A moment bootstrap for the t–J model on a chain with four-rings and three sites per cell at n = 4/9

Spin-½ electrons move on an infinite one-dimensional lattice with sites A, B and C in each cell, and the operators c are projected so that no site is doubly occupied. Each cell's bonds, with the far end's cell offset in brackets, are of three types:
  α: A–B
  β: B–C
  γ: A–B(1), B–A(1)
Coordination numbers are 3 for A, 4 for B, and 1 for C.

  H = Σ_bonds [−t T_ij + J(S_i·S_j − (1/4) n_i n_j)],

with T_ij = Σ_σ (c†_iσ c_jσ + h.c.), n_i = n_i↑ + n_i↓ and S_i the spin at i. Here t = 1 and J = 0.2. There are n = 4/9 electrons per site, or 4/3 per cell, and e is the ground-state energy per site. Which families of operators raise the lower bound on e most?

Bounds on e are rounded outwards (lower ones down, upper ones up). Gaps and percentages come from the rounded bounds.

For any operators O_a, the matrix ⟨O_a† O_b⟩ is positive semidefinite. The expectation values (moments) of a ground state averaged over the symmetries of H obey this. So the least energy of all symmetric moments that do, and that have the given density, is a lower bound, which a sum of squares certifies. Sites are named by position, so B1 is site B of cell 1. The equations of motion
  [c↑(A1), H] = −[c↑(B0) + c↑(B1) + c↑(B2)] − 0.05 [n(B0) + n(B1) + n(B2)] c↑(A1) + 0.1([S(B0) + S(B1) + S(B2)]·σ c(A1))↑ + 0.5 n(A1) [c↑(B0) + c↑(B1) + c↑(B2)] − (S(A1)·σ [c(B0) + c(B1) + c(B2)])↑,
  [c↑(B1), H] = −[c↑(A0) + c↑(A1) + c↑(C1) + c↑(A2)] − 0.05 [n(A0) + n(A1) + n(C1) + n(A2)] c↑(B1) + 0.1([S(A0) + S(A1) + S(C1) + S(A2)]·σ c(B1))↑ + 0.5 n(B1) [c↑(A0) + c↑(A1) + c↑(C1) + c↑(A2)] − (S(B1)·σ [c(A0) + c(A1) + c(C1) + c(A2)])↑,
  [c↑(C0), H] = −c↑(B0) − 0.05 n(B0) c↑(C0) + 0.1(S(B0)·σ c(C0))↑ + 0.5 n(C0) c↑(B0) − (S(C0)·σ c(B0))↑
suggest which O to try, with σ the Pauli matrices.

Positive density matrices on single bonds, kept throughout, give e ≥ −1.2809. At that optimum the amplitudes g = ⟨c†_i↑ c_j↑⟩ around site B have Σg² = 3 × 0.2480² + 0.2167² ≈ 0.231, above Pauli's limit ⟨n↑⟩(1 − ⟨n↑⟩) = 0.282 × 0.718 ≈ 0.202. Operators are taken from windows: those of radius 0 to 6, counted in bonds, around the site C0 hold 1, 2, 5, 9, 17, 21 and 29 sites. Taking as O every c_i and c†_i in the largest window gives −0.9075. That optimum has Σg² = 0.1267² + 0.1978² + 2 × 0.1617² ≈ 0.107. The site is empty, spin up or spin down with probabilities 0.396, 0.302 and 0.302, and Cauchy–Schwarz limits Σg² to 0.396 × 0.302 ≈ 0.120. With windows of radius 0, 1, 2, 3, 5 and 6 this bound is −1.2809, −1.2809, −1.0269, −0.9578, −0.9092 and −0.9075.

Upper bounds come from trial states. Uncorrelated sites, filled at random, have energy −16/1215. A Fermi sea with one fixed spin direction on each site (a net spin of 0.22 per site) gives e ≤ −0.6159. Matrix-product states of bond dimension 16, 40 and 100 give e ≤ −0.6954, −0.7036 and −0.7068. A gap is the distance from a lower bound to −0.7068, relative to the energy −16/1215 + 0.7068 ≈ 0.6936 gained over the uncorrelated sites.

Each round now tries every remaining family and keeps the best. One-site operators fill the window of radius 3, and the others that of radius 2, which has 4 bonds. Here a pair i, j is a bond; a triple i, j, k is any three connected sites; l is two bonds from i; ñ_i = n_i − 2/3. Adjoints and all spin components are included. The 4-site ρ is the density matrix of the sites A0 B0 C0 A1. A ground state also has ⟨[H, O]⟩ = 0, which is tried for number-conserving O of low degree whose equation needs no new moments. Trials above a size limit were skipped. Each entry is the rise of the rounded lower bound, in percent of the distance 0.2007 from −0.9075 to the upper bound, and 0 stands for anything under 0.05.
family | new moments at first | round 1 | round 2 | round 3 | round 4 | round 5
{n_i, S_i, c†_i c_j} | 62 | 25.8 | 0.5 | 0 | 0 | 0
c_i c_j | 8 | 0 | 0.1 | 0 | 0 | 0
ñ_i c_j | 114 | 33.0 | 2.4 | 1.3 | 0.7 | kept
S_i c_j | 118 | 70.5 | kept | kept | kept | kept
S_i S_j | 8 | 0 | 0 | 0 | 0 | 0
ñ_i ñ_j | 8 | 0 | 0 | 0 | 0 | 0
c†_i c_j c_k | 546 | 49.6 | 5.6 | kept | kept | kept
ñ_i ñ_j c_k | 275 | 2.8 | 0.9 | 0.8 | 0.3 | not tried
c_i c_l | 25 | 0 | 0 | 0 | 0 | 0
S_i c_l | 157 | 3.3 | 3.2 | 2.2 | kept | kept
S_i S_l | 17 | 0 | 0 | 0 | 0 | 0
4-site ρ | 92 | 31.8 | 0.6 | 0.2 | 0 | 0
⟨[H, O]⟩ = 0 | 0 | no equations | no equations | 0 | 0 | 0.1
Most of what c†_i c_j c_k offered in round 1 is also supplied by S_i c_j. Most of what 4-site ρ offered in round 1 is also supplied by S_i c_j.

In the ladder each row adds to those above it. The last columns are some uncertified means at one optimum. Sums and limits use their unrounded values.
added | moments | largest matrix | seconds for this solve alone | lower bound | gap | T_ij on α | S_i·S_j on α | T_ij on β | T_ij on γ | S_i·S_j on γ | Σg² | its Cauchy–Schwarz limit
bonds only | 12 | 2 | <0.1 | −1.2809 | 83% | 0.992 | 0.000 | 0.867 | 0.992 | 0.000 | 0.231 | 0.123
c_i | 64 | 29 | <0.1 | −0.9075 | 29% | 0.507 | −0.192 | 0.791 | 0.647 | −0.141 | 0.107 | 0.120
S_i c_j | 182 | 37 | 0.1 | −0.7661 | 8.5% | 0.531 | −0.040 | 0.644 | 0.535 | −0.037 | 0.079 | 0.125
c†_i c_j c_k | 705 | 73 | 1 | −0.7549 | 6.9% | 0.520 | −0.046 | 0.627 | 0.526 | −0.038 | 0.076 | 0.125
S_i c_l | 868 | 85 | 1 | −0.7504 | 6.3% | 0.516 | −0.044 | 0.626 | 0.522 | −0.040 | 0.075 | 0.125
ñ_i c_j | 963 | 93 | 1 | −0.7490 | 6.1% | 0.513 | −0.046 | 0.628 | 0.520 | −0.042 | 0.075 | 0.125
⟨[H, O]⟩ = 0 | 963 | 93 | 2 | −0.7488 | 6.1% | 0.513 | −0.044 | 0.630 | 0.519 | −0.041 | 0.075 | 0.125
all the others at once | 1309 | 111 | 3 | −0.7484 | 6.0% | 0.512 | −0.044 | 0.631 | 0.518 | −0.041 | 0.075 | 0.125

From the bound −0.7488 after round 5, leaving out c_i costs 0.0977; S_i c_j costs 0.0283; c†_i c_j c_k costs 0.0048; S_i c_l costs 0.0029; ñ_i c_j costs 0.0016; ⟨[H, O]⟩ = 0 costs 0.0002.

The gap 0.0416 of the best bound splits among the terms of H by the difference of their uncertified means:
term | coefficient per site | mean in the bound | in the best trial state | part of the gap
T_ij on α bonds | −1/3 | 0.512 | 0.488 | 0.008
S_i·S_j on α bonds | 1/15 | −0.044 | −0.063 | −0.001
T_ij on β bonds | −1/3 | 0.631 | 0.658 | −0.009
T_ij on γ bonds | −2/3 | 0.518 | 0.454 | 0.043
Five smaller terms, not listed, make up 0.001.

Result: −0.7484 ≤ e ≤ −0.7068, a gap of 6.0%. The best mean-field energy found, −0.6159, is too high by 0.0909 to 0.1325.